Certifying the spin gap of the trivinylmethyl radical in the Pariser–Parr–Pople model

The molecule is C₇H₉, with the SMILES [CH2]C=C(C=C)C=C. Its seven carbons, numbered in that order, have one π orbital each, and the six bonds are 1–2–3–4–5, 6–7 and 3–6. The Hamiltonian is H = −t Σ hᵢⱼ + U Σ nᵢ↑nᵢ↓ + Σ Vᵢⱼ(nᵢ − 1)(nⱼ − 1), where hᵢⱼ = Σσ (c†ᵢσ cⱼσ + h.c.) hops along a bond. Here t = 2.4 eV and U = 11.13 eV. The geometry is idealized as flat, with bonds of 1.4 Å and 120° angles; 1–2–3–4, 6–3–4–5 and 2–3–6–7 are trans. The last sum has each pair of atoms once. At r Å apart, Vᵢⱼ is the Mataga–Nishimoto form U/(1 + Ur/14.4) rounded to 0.01 eV, which at the shortest distances gives 5.35 eV at 1.40 Å, 3.87 eV at 2.425 Å and 3.52 eV at 2.80 Å.

For seven π electrons in this finite lattice model, E(S) is the lowest energy with total spin S. Which spin lies lowest, and by how much?

Bounds are rounded outwards (lower ones down, upper ones up, after a tiny safety margin that can shift even round values). Gaps and percentages come from the rounded numbers.

The Hückel levels are ±4.800, ±2.400 (twice) and 0 eV, so seven free electrons leave an open shell, with one in the orbital at 0 eV. That level is spanned by |1⟩ − |3⟩ + |5⟩ + |7⟩. Atoms 1, 3, 5 and 7 form one sublattice, against three in the other, so Ovchinnikov's rule suggests S = 1/2.

S | multiplets | free electrons | E(S) ≤ (numerical eigenvector)
1/2 | 784 | −19.20 | −11.359
3/2 | 392 | −14.40 | −8.592
5/2 | 48 | −9.60 | −5.731
7/2 | 1 | 0.00 | 0.001

The trial states suggest Δ = E(3/2) − E(1/2) ≈ 2.767 eV, but a positive lower bound on Δ needs a lower bound on E(3/2) above −11.359 eV. We minimize ⟨H⟩ over moments for which ⟨A†B⟩ is a positive semidefinite matrix, and verify the dual solution in interval arithmetic. The sector enters as ⟨A†Z⟩ = 0 for Z = Σnᵢ − 7 and the total Sᶻ − S and S⁺, which annihilate a multiplet's top state. Moments are averaged over particle–hole conjugation and the three permutations of the atoms that preserve H. Rung 0 draws A and B from 1, cᵢσ, nᵢ, nᵢ↑nᵢ↓, cᵢ↑cᵢ↓ and the spins Sᵢ, and each later rung adds a family, all together with adjoints, spin-rotated images and i ↔ j.

rung | added | moments | seconds | E(1/2) ≥ | E(3/2) ≥ | Δ ≥ | Δ ≤
0 | – | 62 and 62 | 0.1 | −19.201 | −14.401 | −3.042 | 10.609
1 | nᵢ↓cᵢ↑ on the 7 atoms | 83 and 83 | 0.1 | −12.814 | −10.375 | 0.984 | 4.222
2 | c†c and cc on all 21 pairs (the D, Q and G conditions) | 363 and 363 | 2.2 | −11.492 | −8.708 | 2.651 | 2.900
3 | Sᶻᵢcⱼ↑ + S⁻ᵢcⱼ↓ on the 6 bonds | 401 and 401 | 2.2 | −11.466 | −8.703 | 2.656 | 2.874
4 | nᵢcⱼ↑ on the 6 bonds | 467 and 467 | 2.9 | −11.444 | −8.676 | 2.683 | 2.852
5 | c†ⱼ↓cᵢ↑cᵢ↓ on the 6 bonds | 557 and 557 | 3.6 | −11.425 | −8.665 | 2.694 | 2.833
6 | Sᶻᵢcₖ↑ + S⁻ᵢcₖ↓ on the 6 pairs i, k two bonds apart | 675 and 675 | 4.8 | −11.416 | −8.659 | 2.700 | 2.824
7 | the spin-½ parts of c†cc, one factor per atom, on the 6 connected triples | 1034 and 1034 | 18 | −11.381 | −8.625 | 2.734 | 2.789

Rung 1 is the first to prove Δ > 0, and the last bracket is 2.0% as wide as the expected gap. For the other spins, rung 1 without the condition on S⁺ gives E(S) ≥ −6.744 eV for all S ≥ 5/2. So the ground state is a doublet, as the sublattice count suggested, and these bounds put every other spin at least 2.734 eV higher. Here the sectors are small enough for verified Cholesky factorizations of H − E. With the numerical eigenvectors they give −11.3599 ≤ E(1/2) ≤ −11.3598 eV and −8.5925 ≤ E(3/2) ≤ −8.5924 eV, so 2.7673 ≤ Δ ≤ 2.7675 eV. The differences of each rung's two lower bounds, 2.439, 2.784, 2.763, 2.768, 2.760, 2.757 and 2.756 eV from rung 1 on, are only estimates. At rung 7, a rotation-invariant mixture with only ⟨S²⟩ ≥ 15/4 has 452 moments and gives E(3/2) ≥ −9.788 eV, a loss of 1.163 eV. Keeping Sᶻ = 3/2 but dropping the condition on S⁺ gives −8.626 eV, a loss of 0.001 eV.

Some uncertified moments at rung 7, beside the symmetry-averaged trial states', are:

moment | S = 1/2, optimum | S = 1/2, trial | S = 3/2, optimum | S = 3/2, trial
⟨Sᶻ₁⟩ | 0.176 | 0.178 | 0.323 | 0.327
⟨Sᶻ₂⟩ | −0.072 | −0.076 | 0.144 | 0.140
⟨Sᶻ₃⟩ | 0.187 | 0.194 | 0.098 | 0.101
⟨h₁₂⟩ | 1.457 | 1.466 | 0.831 | 0.831
⟨h₂₃⟩ | 0.889 | 0.882 | 0.933 | 0.934
electrons per orbital at −4.800 | 1.925 | 1.924 | 1.892 | 1.893
electrons per orbital at −2.400 | 1.835 | 1.837 | 1.431 | 1.431
electrons per orbital at 0.000 | 1.000 | 1.000 | 1.000 | 1.000
electrons per orbital at 2.400 | 0.165 | 0.163 | 0.569 | 0.569
electrons per orbital at 4.800 | 0.075 | 0.076 | 0.108 | 0.107

For the plain Hubbard model on the same graph, in units of t, the first rungs give these lower bounds on Δ.

model | E(1/2) ≤ | E(3/2) ≤ | difference | rung 1 | rung 2 | rung 3 | rung 4 | rung 5 | rung 6 | rung 7
Hubbard, U = 1t | −6.464 | −4.877 | 1.587 | 1.354 | 1.577 | 1.578 | 1.581 | 1.582 | 1.583 | 1.585
Hubbard, U = 2t | −5.235 | −3.969 | 1.266 | 0.880 | 1.228 | 1.232 | 1.242 | 1.246 | 1.249 | 1.256
Hubbard, U = 4t | −3.572 | −2.724 | 0.848 | 0.346 | 0.748 | 0.768 | 0.786 | 0.798 | 0.804 | 0.824